Temple's bound for an excited level of H₇⁶⁺ as a hexagonal pyramid

Nuclei 1–6 (charge 1) are at height z = 0, 3 from the z axis, at azimuths 0°, 60°, …, 300°; nucleus 7 (charge 1) is at (0,0,2.4). They are held fixed. An electron in ℝ³, at distances r₁, …, r₇ from them, has H = −½Δ − 1/r₁ − … − 1/r₇ in atomic units. We enclose the lowest level E that transforms like cos 3φ (φ is the azimuth) under C₆v, about the centroid, from a trial function's mean ⟨H⟩ and variance σ².

Bounds are rounded outwards (lower ones down, upper ones up), and gaps come from the printed numbers. Each basis's ⟨H⟩ and Eckart's numerator are rounded up, and ρ and Eckart's denominator down.

The point group C₆v makes the sites within {1–6} equivalent. The distances, which the sums use unrounded, are
site | to 1 | to 2 | to 3 | to 4 | to 5 | to 6 | to 7 | others' charge/distance, summed
1 | 0 | 3 | 5.20 | 6 | 5.20 | 3 | 3.84 | 1.48
7 | 3.84 | 3.84 | 3.84 | 3.84 | 3.84 | 3.84 | 0 | 1.56

All trial functions below have E's symmetry. If ρ is at most the next level of that symmetry, then ⟨(H−E)(H−ρ)⟩ ≥ 0, so E ≥ ⟨H⟩ − σ²/(ρ − ⟨H⟩) once ⟨H⟩ < ρ. Birman–Schwinger with N Sturmian shells on each of the 7 sites and a bounded tail certifies these floors under the first three such levels:
N | lowest | second | third | time
2 | −4.50 | −3.12 | −3.12 | 20 ms
4 | −2.44 | −1.46 | −1.43 | 20 ms
6 | −1.90 | −1.07 | −1.02 | 30 ms
8 | −1.76 | −0.973 | −0.937 | 50 ms
12 | −1.71 | −0.947 | −0.919 | 0.3 s
18 | −1.694 | −0.9434 | −0.9152 | 3.9 s
So take ρ = −0.944.

As a first trial function u, add up
6e^(−0.2rᵢ²) + 10e^(−rᵢ²) + 4e^(−6rᵢ²) for i = 1,3,5, and its negative for i = 2,4,6.
With T = −½Δ and V = T − H, normalized u has ⟨T⟩ = 1.046, ⟨V⟩ = 2.713, ‖Tu‖² = 2.192, 2⟨Tu,Vu⟩ = 7.941 and ⟨V²⟩ = 8.889. So ⟨H⟩ is in [−1.668, −1.667] and σ² = ‖Hu‖² − ⟨H⟩² ≈ 2.192 − 7.941 + 8.889 − 2.781, from unrounded integrals, is at most 0.360, which gives E ≥ −1.668 − 0.360/0.723 ≥ −2.17.

Now give each site Gaussians with exponents 0.02×2.5ʲ, j = 0–32 for s, 0–16 for p, 0–7 for d and 2–5 for f, and keep their combinations of that symmetry; the interval integrals take 17 s. Temple uses the Ritz vector, and Lehmann's bound is Temple's maximized over the basis, which grows in j or in angular momentum, whichever gives the smaller σ². The split is the percentage of σ² within 0.08 of a site, from 0.08 to 0.8, and beyond 0.8 (uncertified).
basis | size | ⟨H⟩ | σ² ≤ | split | Temple | Lehmann | its gap/(−E)
s, j≤4 | 5 | −1.644 | 0.549 | 38/53/9 | −2.43 | −1.92 | 16%
s, j≤7 | 8 | −1.681 | 0.269 | 85/13/2 | −2.05 | −1.85 | 10%
s, j≤11 | 12 | −1.6822 | 0.0557 | 87/2/11 | −1.758 | −1.737 | 3.2%
s, j≤16 | 17 | −1.6822 | 0.0121 | 41/8/51 | −1.699 | −1.695 | 0.76%
sp, j≤16 | 51 | −1.68730 | 0.00556 | 90/1/9 | −1.6948 | −1.6940 | 0.40%
sp, j≤21 | 56 | −1.68730 | 0.00107 | 48/6/46 | −1.6888 | −1.6886 | 0.077%
spd, j≤21 | 80 | −1.687504 | 0.000576 | 87/2/11 | −1.68828 | −1.68825 | 0.044%
spd, j≤26 | 85 | −1.687504 | 0.000128 | 43/7/50 | −1.68768 | −1.68766 | 0.0092%
spdf, j≤26 | 105 | −1.6875210 | 6.30×10⁻⁵ | 83/3/14 | −1.687606 | −1.687601 | 0.0047%
spdf, j≤32 | 111 | −1.6875210 | 1.51×10⁻⁵ | 26/14/60 | −1.687542 | −1.687538 | 0.0010%
In the last row Temple's bound is 1.51×10⁻⁵/0.744 ≈ 2.0×10⁻⁵ under ⟨H⟩, and beats the Sturmian floor −1.694.

Raising the top exponent from 46566 to 4.5×10⁶ divides σ² by 5.2 and lifts Temple's bound by 0.0060, while the unrounded ⟨H⟩ moves by 4×10⁻⁹. In the row s, j≤4, Lehmann's vector cuts Temple's error, measured from −1.6875210, 3.2-fold although only 32% of it is the wanted state; 20% is the last row's second Ritz state, at −0.942.

Leaving out some of the 111 functions moves the two unrounded bounds as follows:
left out | ⟨H⟩ rises by | Lehmann falls by
j>11 | 3.8×10⁻⁶ | 0.018
exponents up to 0.05 | 2.6×10⁻⁷ | 3.7×10⁻⁷
p | 0.00055 | 0.00088
d | 9.1×10⁻⁵ | 0.00026
f | 1.7×10⁻⁵ | 5.2×10⁻⁵
those on {1–6} | 0.63 | 1.0
those on {7} | 1.9×10⁻⁶ | 7.4×10⁻⁶

The second level's floor from N = 2, −3.12, is under E itself and can't serve as ρ. With ρ = −1.46 from N = 4, Temple's last gap would be 6.6×10⁻⁵ in place of 2.0×10⁻⁵. Lehmann's method with two levels under ρ = −0.916 gives E ≥ −1.687540, no gain. Its floor for the second level of this symmetry is no better than the Sturmian one, which, with the second Ritz value, puts that level in [−0.9434, −0.9422], which is [0.7441, 0.7454] above E. By Eckart's inequality, at most (⟨H⟩ − E)/(ρ − E) ≤ 1.7×10⁻⁵/0.743 ≤ 2.3×10⁻⁵ of the last Ritz vector's squared norm lies outside the true state. Altogether −1.687538 ≤ E ≤ −1.687521.